Casimir inequalities for the spin-(½, 1, ½, ½, ½) Heisenberg Lieb ladder

Each cell n ∈ ℤ has spins aₙ, bₙ, cₙ, dₙ and fₙ of lengths ½, 1, ½, ½ and ½ (ħ = 1), and

H = Σₙ [aₙ·dₙ + dₙ·aₙ₊₁ + cₙ·fₙ + fₙ·cₙ₊₁ + aₙ·bₙ + bₙ·cₙ].

Bound the ground-state energy per cell, e, in exact rationals by adding angular momenta.

Bounds and percentage ranges are rounded outwards (lower ends down, upper ends up). The gap and percentages come from the printed bounds.

Averaged over n, let x = ⟨aₙ·dₙ + cₙ·fₙ + dₙ·aₙ₊₁ + fₙ·cₙ₊₁⟩/4 and y = ⟨aₙ·bₙ + bₙ·cₙ⟩/2, so that e = 4x + 2y. A block here is two groups of spins, with one coupling inside each and one between them. The pairs in a group of total length A add up to [A(A + 1) − Σs(s + 1)]/2, and groups of lengths A ≥ B have a scalar product in [−B(A + 1), AB]. A block's lowest level, averaged over its images under the lattice's symmetries, is a linear inequality on the means, and a linear program combines these.

Single bonds give x ≥ −3/4 and y ≥ −1, so e ≥ −3 − 2 = −5.

Blocks of three spins:
- d₁·(a₁ + a₂) ≥ −½×(1 + 1), so x ≥ −1/2 (the last optimum had −3/4).
- a₁·(b₁ + d₁) ≥ −½×(3/2 + 1), so x + y ≥ −5/4 (was −7/4).
Then e = 2x + 2(x + y) ≥ −1 − 5/2 = −7/2 = −3.5. An optimal point is x = −1/2, y = −3/4.

Blocks of four spins:
- a₂·(d₁ + b₂ + d₂) ≥ −½×(2 + 1), so 2x + y ≥ −3/2 (was −7/4).
Then e = 2(2x + y) ≥ −3. An optimal point is x = −1/4, y = −1. Such blocks of five or six gain nothing in x and y alone.

All two-group blocks of up to six among seven consecutive spins (ordered a₁, b₁, c₁, d₁, f₁, a₂, …), with 13 unknowns, stay at −3.

From above, take products of blocks in which two groups at full length are coupled to their least total spin. The projection theorem gives the moments, and a bond between blocks has their product. Periods of 1 and 2 cells were searched.
- Single spins, repeated every cell: point a₁, c₁ up and b₁, d₁, f₁ down. Then x = −1/4 and y = −1/2, so e ≤ −2.
- Pairs: nothing lower was found.
- Up to five spins, repeated every cell: couple b₁ + d₁ + f₁ (spin 2) with a₁ + c₁ (spin 1) to total spin 1, pointing up, so that, for example, ⟨a₁·b₁⟩ = −3/4, ⟨a₁·d₁⟩ = −3/8, ⟨bᶻ₁⟩ = 3/4, ⟨dᶻ₁⟩ = 3/8 and ⟨aᶻ₁⟩ = −1/4. Then x = (−2×3/8 − 2×3/32)/4 = −15/64 and y = −3/4, so e ≤ −39/16 = −2.4375.

Numerically, locally translation-invariant density matrices on 10 spins certify e ≥ −2.916 (1 s for the best cluster tried), and a matrix-product state of bond dimension 32 certifies e ≤ −2.882 (0.8 s). The gap between the rational bounds −3 and −39/16 is 0.563, about 20% of |e| ≈ 2.882. By the numerical bounds, the rational lower bound's own error is 14 to 21% of that gap.

The matrix-product state has x = −0.345 and y = −0.751 (uncertified).

With coupling J on the y bonds, e = 4x + 2Jy. The inequalities above give:

J | optimal x, y | e ≥
0 to 1 | −1/2, −1/2 | −2 − J
1 to 4 | −1/4, −1 | −1 − 2J